Temple's bound for an excited level of H₆⁵⁺ as a piece of the simple cubic lattice

Nuclei 1–6, each of charge 1, are fixed at (0,1,1), (1,0,1), (1,1,0), (1,1,1), (1,2,1) and (2,1,1), in units of 3. An electron in ℝ³, at distances r₁, …, r₆ from them, has H = −½Δ − 1/r₁ − … − 1/r₆ in atomic units. We enclose the lowest level E that transforms like x²−y² under C₄v, about the centroid, from a trial function's mean ⟨H⟩ and variance σ².

Bounds are rounded outwards (lower ones down, upper ones up), and gaps come from the printed numbers. Each basis's ⟨H⟩ and Eckart's numerator are rounded up, and ρ and Eckart's denominator down.

The point group C₄v makes the sites within {1,2,5,6} equivalent. The distances, which the sums use unrounded, are
site | to 1 | to 2 | to 3 | to 4 | to 5 | to 6 | others' charge/distance, summed
1 | 0 | 4.24 | 4.24 | 3 | 4.24 | 6 | 1.21
3 | 4.24 | 4.24 | 0 | 3 | 4.24 | 4.24 | 1.28
4 | 3 | 3 | 3 | 0 | 3 | 3 | 1.67

All trial functions below have E's symmetry. If ρ is at most the next level of that symmetry, then ⟨(H−E)(H−ρ)⟩ ≥ 0, so E ≥ ⟨H⟩ − σ²/(ρ − ⟨H⟩) once ⟨H⟩ < ρ. Birman–Schwinger with N Sturmian shells on each of the 6 sites and a bounded tail certifies these floors under the first three such levels:
N | lowest | second | third | time
2 | −3.56 | −2.35 | −2.35 | 10 ms
4 | −2.05 | −1.21 | −1.16 | 10 ms
6 | −1.73 | −0.991 | −0.911 | 20 ms
8 | −1.67 | −0.968 | −0.878 | 40 ms
12 | −1.64 | −0.963 | −0.870 | 0.3 s
17 | −1.628 | −0.9617 | −0.8684 | 3.0 s
So take ρ = −0.962.

As a first trial function u, add up
3e^(−0.15rᵢ²) + 10e^(−0.8rᵢ²) + 5e^(−5rᵢ²) for i = 1,6, and its negative for i = 2,5.
With T = −½Δ and V = T − H, normalized u has ⟨T⟩ = 0.842, ⟨V⟩ = 2.419, ‖Tu‖² = 1.881, 2⟨Tu,Vu⟩ = 6.264 and ⟨V²⟩ = 7.244. So ⟨H⟩ is in [−1.578, −1.577] and σ² = ‖Hu‖² − ⟨H⟩² ≈ 1.881 − 6.264 + 7.244 − 2.488, from unrounded integrals, is at most 0.374, which gives E ≥ −1.578 − 0.374/0.615 ≥ −2.19.

Now give each site Gaussians with exponents 0.015×2.5ʲ, j = 0–32 for s, 0–16 for p, 0–7 for d and 2–5 for f, and keep their combinations of that symmetry; the interval integrals take 7.5 s. Temple uses the Ritz vector, and Lehmann's bound is Temple's maximized over the basis, which grows in j or in angular momentum, whichever gives the smaller σ². The split is the percentage of σ² within 0.1 of a site, from 0.1 to 1, and beyond 1 (uncertified).
basis | size | ⟨H⟩ | σ² ≤ | split | Temple | Lehmann | its gap/(−E)
s, j≤4 | 5 | −1.562 | 0.436 | 39/50/11 | −2.29 | −2.01 | 28%
s, j≤7 | 8 | −1.601 | 0.245 | 81/12/7 | −1.99 | −1.86 | 16%
s, j≤11 | 12 | −1.6028 | 0.0644 | 66/7/27 | −1.704 | −1.687 | 5.2%
s, j≤16 | 17 | −1.6028 | 0.0262 | 17/16/67 | −1.644 | −1.639 | 2.2%
sp, j≤16 | 51 | −1.6215 | 0.00950 | 46/10/44 | −1.636 | −1.634 | 0.77%
spd, j≤16 | 91 | −1.62389 | 0.00439 | 97/<1/3 | −1.6306 | −1.6303 | 0.39%
spd, j≤21 | 96 | −1.623899 | 0.000590 | 73/2/25 | −1.62480 | −1.62470 | 0.049%
spd, j≤26 | 101 | −1.623899 | 0.000203 | 21/7/72 | −1.62421 | −1.62410 | 0.012%
spdf, j≤26 | 125 | −1.6239502 | 5.19×10⁻⁵ | 84/3/13 | −1.624029 | −1.624027 | 0.0047%
spdf, j≤32 | 131 | −1.6239502 | 1.14×10⁻⁵ | 27/12/61 | −1.623968 | −1.623966 | 0.00097%
In the last row Temple's bound is 1.14×10⁻⁵/0.662 ≈ 1.7×10⁻⁵ under ⟨H⟩, and beats the Sturmian floor −1.628.

Raising the top exponent from 34925 to 3.4×10⁶ divides σ² by 7.4 and lifts Temple's bound by 0.0058, while the unrounded ⟨H⟩ moves by 4×10⁻⁹.

Leaving out some of the 131 functions moves the two unrounded bounds as follows:
left out | ⟨H⟩ rises by | Lehmann falls by
j>11 | 4.3×10⁻⁶ | 0.018
exponents up to 0.0375 | 7.5×10⁻⁸ | 1.7×10⁻⁷
p | 0.00052 | 0.0023
d | 0.0016 | 0.0029
f | 5.1×10⁻⁵ | 6.6×10⁻⁵
those on {1,2,5,6} | 0.12 | 0.30
those on {3} | 2.8×10⁻⁶ | 8.7×10⁻⁶
those on {4} | 7.6×10⁻⁵ | 0.00051

The second level's floor from N = 2, −2.35, is under E itself and can't serve as ρ. With ρ = −1.21 from N = 4, Temple's last gap would be 2.8×10⁻⁵ in place of 1.7×10⁻⁵. Lehmann's method with two levels under ρ = −0.869 gives E ≥ −1.623964. Its floor for the second level of this symmetry, with the second Ritz value, puts that level in [−0.96164, −0.96128], which is [0.66231, 0.66269] above E. By Eckart's inequality, at most (⟨H⟩ − E)/(ρ − E) ≤ 1.4×10⁻⁵/0.661 ≤ 2.2×10⁻⁵ of the last Ritz vector's squared norm lies outside the true state. Altogether −1.623964 ≤ E ≤ −1.6239502.